Making a bootstrap see the offset charge of a loop of three Josephson junctions

Superconducting islands 1 and 2 and the ground, 0, are joined by the junctions 1–0 (area 0.5), 1–2 (area 0.75) and 2–0. A junction of the default area, 1, has capacitance C and Josephson energy 1, in units of e²/2C. A further capacitance 0.5C joins each of 1–0 and 2–0. H = 4(n − g)ᵀc⁻¹(n − g) + V, where c is the capacitance matrix in units of C, nⱼ = −i ∂/∂φⱼ counts Cooper pairs, with no cut-off, the offset charges are g = (0.4, 0.25), and
  V = −0.5 cos φ₁ − cos φ₂ − 0.75 cos(φ₁ − φ₂).
Bound the ground energy E₀.

Bounds, including those on the charging energy, ε and the shift, are rounded outwards (lower ones down, upper ones up). Gaps and percentages come from the printed numbers.

Here c = [1.75, −0.75; −0.75, 2.25], so the charging energy at g = 0 is (72n₁² + 48n₁n₂ + 56n₂²)/27. With the offsets it is (3600n₁² + 2400n₁n₂ + 2800n₂² − 3480n₁ − 2360n₂ + 991)/1350. With uⱼ = exp(iφⱼ), n − g has the same commutators as n, so squares alone can't prove more than the ground energy at g = 0. But charges are integers, which makes each of these products P nonnegative:
  n₁(n₁ − 1), n₂(n₂ − 1), (n₁ + n₂)(n₁ + n₂ − 1), (n₁ − n₂)(n₁ − n₂ − 1)

Subtracting
  1.2n₁(n₁ − 1) + 0.1n₂(n₂ − 1) + 0.3(n₁ + n₂)(n₁ + n₂ − 1)
leaves the charging energy (1575n₁² + 1590n₁n₂ + 2260n₂² − 1455n₁ − 1820n₂ + 991)/1350, which is at least 0.3677 for all real n. Its offset can only raise the energy, so E₀ ≥ 0.3677 + min ε, where ε is the local energy of any exp F under (315n₁² + 318n₁n₂ + 452n₂²)/270 + V. Take
  F = 0.36 cos φ₁ + 0.37 cos φ₂ + 0.31 cos(φ₁ − φ₂)
  ∂₁F = −0.36 sin φ₁ − 0.31 sin(φ₁ − φ₂)
  ∂₂F = −0.37 sin φ₂ + 0.31 sin(φ₁ − φ₂)
  ε = (−1458517 − 1104142 cos φ₁ − 2403392 cos φ₂ + 408240 cos 2φ₁ + 423576 cos(φ₁ + φ₂) − 1689776 cos(φ₁ − φ₂) + 618788 cos 2φ₂ + 348192 cos(2φ₁ − φ₂) + 672142 cos(φ₁ − 2φ₂) + 431489 cos(2φ₁ − 2φ₂))/5400000
A sum of squares proves ε ≥ −0.89, so E₀ ≥ −0.5223. On the charge states (0, 0), (0, 1), (1, −1), (1, 0), (1, 1),
  H = [991/1350, −0.5, −0.375, −0.25, 0; −0.5, 1.06, 0, −0.375, −0.25; −0.375, 0, 3871/1350, −0.5, 0; −0.25, −0.375, −0.5, 1111/1350, −0.5; 0, −0.25, 0, −0.5, 439/150],
and the vector (1, 0.84, 0.3, 0.96, 0.23) gives E₀ ≤ −0.03.

Level L imposes ⟨O†O⟩ ≥ 0 on products of up to L of V's exponentials, or up to L − 1 and one charge, and ⟨O†PO⟩ ≥ 0 on products of up to L − 1. The duals are checked exactly. The gap is the distance to the best upper bound, relative to the shift E₀(g) − E₀(0) ≈ 0.286.

L | free moments | lower bound without P | with P | gap | seconds
1 | 20 | −0.68 | −0.522 | 1.3 | 0.04
2 | 98 | −0.4443 | −0.1661 | 0.079 | 0.5
3 | 248 | −0.4306 | −0.1451 | 0.0052 | 9

A trial state with all |nⱼ| ≤ 15 gives E₀ ≤ −0.1436. At g = 0, the last bound without P and a similar trial state put E₀(0) in [−0.4306, −0.4298], so the shift lies in [0.2847, 0.2870]. At level 2 the heaviest term with P is about 1.1 O†PO, with P = n₁(n₁ − 1) and O ≈ 1 − 0.1u₁ + 0.1u₂ − 0.1u₁⁻¹ − 0.1u₁u₂⁻¹ − 0.1u₁⁻¹u₂, rounded to tenths and without any smaller terms.

kept at level 2 (selected cases) | lower bound | part of the full gain
no P | −0.4443 | 0%
only ⟨P⟩ ≥ 0 | −0.3198 | 44.8%
only single islands' P | −0.2051 | 86.0%
only P = n₁(n₁ − 1) | −0.2386 | 73.9%
only P = n₂(n₂ − 1) | −0.3938 | 18.2%
only P = (n₁ + n₂)(n₁ + n₂ − 1) | −0.3570 | 31.4%
everything | −0.1661 | 100%

The last optimum without P has ⟨n⟩ = g, and its least ⟨P⟩ is ⟨n₁(n₁ − 1)⟩ = −0.17, which no integer charge allows.

As the first offset varies, with the products P shifted to follow it:

g₁ | E₀, from level 2 and a trial state
0 | [−0.387, −0.366]
0.2 | [−0.292, −0.268]
0.6 | [−0.231, −0.204]
0.8 | [−0.363, −0.338]